⁷²Br in the p3/2–f5/2–p1/2 shell model with a quadrupole force, spin 2

⁷²Br is modelled as seven protons and nine neutrons outside an inert ⁵⁶Ni core, in the finite basis of the orbits 1p3/2, 0f5/2 and 1p1/2 at ε = 0, 0.8 and 1.1 MeV. They interact only through the force −0.05 MeV·(r₁r₂/b²)² P₂(cos θ₁₂) between distinct nucleons, for oscillator orbitals of length b. Bound E, the lowest of the 3,312 levels with spin I = 2.

Bounds are rounded outwards (lower ones down, upper ones up). Gaps come from the printed numbers, and each set of other percentages is rounded to sum to 100%, counting any unlisted rest.

Diagonal elements of the interaction V, in MeV:
p3/2–p3/2, J = 0…3: −0.203, −0.041, 0.121, −0.041
p3/2–f5/2, J = 1…4: −0.174, 0.050, 0.101, −0.075 (T = 0) and −0.150, −0.004, 0.154, −0.041 (T = 1)
p3/2–p1/2, J = 1, 2: −0.203, −0.041 (T = 0) and 0.203, 0.041 (T = 1)
f5/2–f5/2, J = 0…5: −0.231, −0.152, −0.023, 0.096, 0.116, −0.083
f5/2–p1/2, J = 2, 3: 0.028, −0.140 (T = 0) and −0.028, 0.140 (T = 1)
p1/2–p1/2, J = 0, 1: 0, 0
Between J = 0 pairs in p3/2, f5/2, p1/2, V ≈ [−0.203, −0.049, −0.286; −0.049, −0.231, −0.242; −0.286, −0.242, 0].

Average over all determinants of protons (p3/2)⁴ (f5/2)³, neutrons (p3/2)⁴ (f5/2)⁵. Pair counts times means of the unrounded V, isospin 0 then 1, are 10·(−0.041) + 18·0.068 for p3/2–p3/2, 16·(−0.010) + 48·0.010 for p3/2–f5/2 and 8.75·(−0.033) + 19.25·0.046 for f5/2–f5/2. With Σε = 6.4, this centroid, taken without regard to spin, is 8.13.

H is the sum over 120 pairs of V + (ε₁ + ε₂)/15, whose lowest eigenvalues, with their (J, T), are at least −0.456 (0, 1), −0.438 (1, 0), −0.364 (1, 0), −0.302 (2, 0), −0.284 (2, 1) and −0.228 (3, 0). So E ≥ 120·(−0.456) ≥ −54.72. By Yang's bound one pair state holds at most 16·10/(2·24) = 10/3 pairs, so filling the multiplets gives E ≥ 10·(−0.456) + 10·(−0.438) + 10·(−0.364) + (50/3)·(−0.302) + 50·(−0.284) + (70/3)·(−0.228) ≥ −37.14.

Minimizing ⟨H⟩ over two-body density matrices that obey necessary conditions gives a lower bound. Coupled to good angular momentum, the matrix has 63 entries, with ⟨I²⟩ = 6 (which fixes the spin only on average) and ⟨T²⟩ ≥ 2. D, Q and G require ⟨O†O⟩ ≥ 0 for O = aa, a†a† and a†a, and T1 and T2 require ⟨O†O + OO†⟩ ≥ 0 for a†a†a† and a†a†a, in blocks labelled by the rank and isospin of O. Where a row's optimum clearly violates a block not yet imposed, one is named. The last row gives up isospin averaging, to fix exactly Z = 7 valence protons.
conditions | blocks, largest size | E ≥ | gap | violated eigenvalue | time
D | 10, 5 | −35.40 | 2987% | G(1, 0): −15 | 30 ms
DQ | 20, 5 | −0.95 | 544% | G(1, 0): −3.3 | 50 ms
DG | 22, 8 | 3.18 | 251% | Q(3, 0): −0.20 | 70 ms
DQG | 32, 8 | 4.88 | 130% | T2(1/2, 1/2): −0.18 | 80 ms
+T1 | 45, 22 | 5.23 | 106% | T2(5/2, 1/2): −0.085 | 0.1 s
+T2 | 60, 66 | 5.70 | 72% | – | 0.7 s
+sharp Z | 64, 130 | 6.01 | 50% | – | 11 s
From above, diagonalization (17,411 states, 2 s) gives 6.72. So 6.01 ≤ E ≤ 6.72 MeV, with the lower bound from the +sharp Z row, whose own certificate isn't printed. Gaps to that upper bound are shares of 1.41 MeV, the trial state's gain below the centroid.

In the trial state, the DQG certificate's squares make up its gap of 1.84 MeV (G 53%, Q 46%, D 1%). Of its 12 G blocks, these matter most. Listed, from unrounded values, are the lowest eigenvalue at the DQ optimum, the MeV lost if the block is dropped, its squares' value in the trial state, and the main transitions in its leading square (where that is well determined).
block | eigenvalue | loss | value | transitions
(1, 1) | −0.94 | 0.40 | 0.39 | 41% f5/2→p3/2, 24% p1/2→p1/2, 19% f5/2→f5/2
(1, 0) | −3.30 | 0.40 | 0.09 | 49% p3/2→p3/2, 37% f5/2→p3/2, 7% p1/2→p1/2
(2, 0) | −1.97 | 0.16 | 0.15 | 49% p1/2→p3/2, 19% f5/2→f5/2, 12% p1/2→f5/2
(3, 0) | −1.21 | 0.082 | 0.06 | 58% p1/2→f5/2, 13% f5/2→p3/2, 11% f5/2→f5/2
(3, 1) | −0.24 | 0.054 | 0.18 | 72% p1/2→f5/2, 12% f5/2→f5/2, 7% f5/2→p1/2
(0, 0) | 1.68 | 0.029 | 0.04 | –
(2, 1) | −0.36 | 0.023 | 0.05 | 72% p1/2→p3/2, 11% f5/2→p3/2, 11% f5/2→p1/2

The orbits' occupations (uncertified), and the number of pairs in the fullest J = 0 isotriplet:
optimum | p3/2 | f5/2 | p1/2 | pairs
DQ | 6.34 | 8.49 | 1.17 | 18.46
DQG | 6.80 | 8.04 | 1.17 | 2.82
+T1 | 6.99 | 8.03 | 0.99 | 2.85
+T2 | 6.95 | 8.22 | 0.83 | 2.63
diagonalization | 7.40 | 7.63 | 0.97 | 2.70

With ⟨H⟩ ≤ 6.72 added, the last rung proves that the lowest state has, on average, 5.67 to 7.98 nucleons in p3/2, 6.42 to 9.27 in f5/2 and 0.16 to 2.36 in p1/2.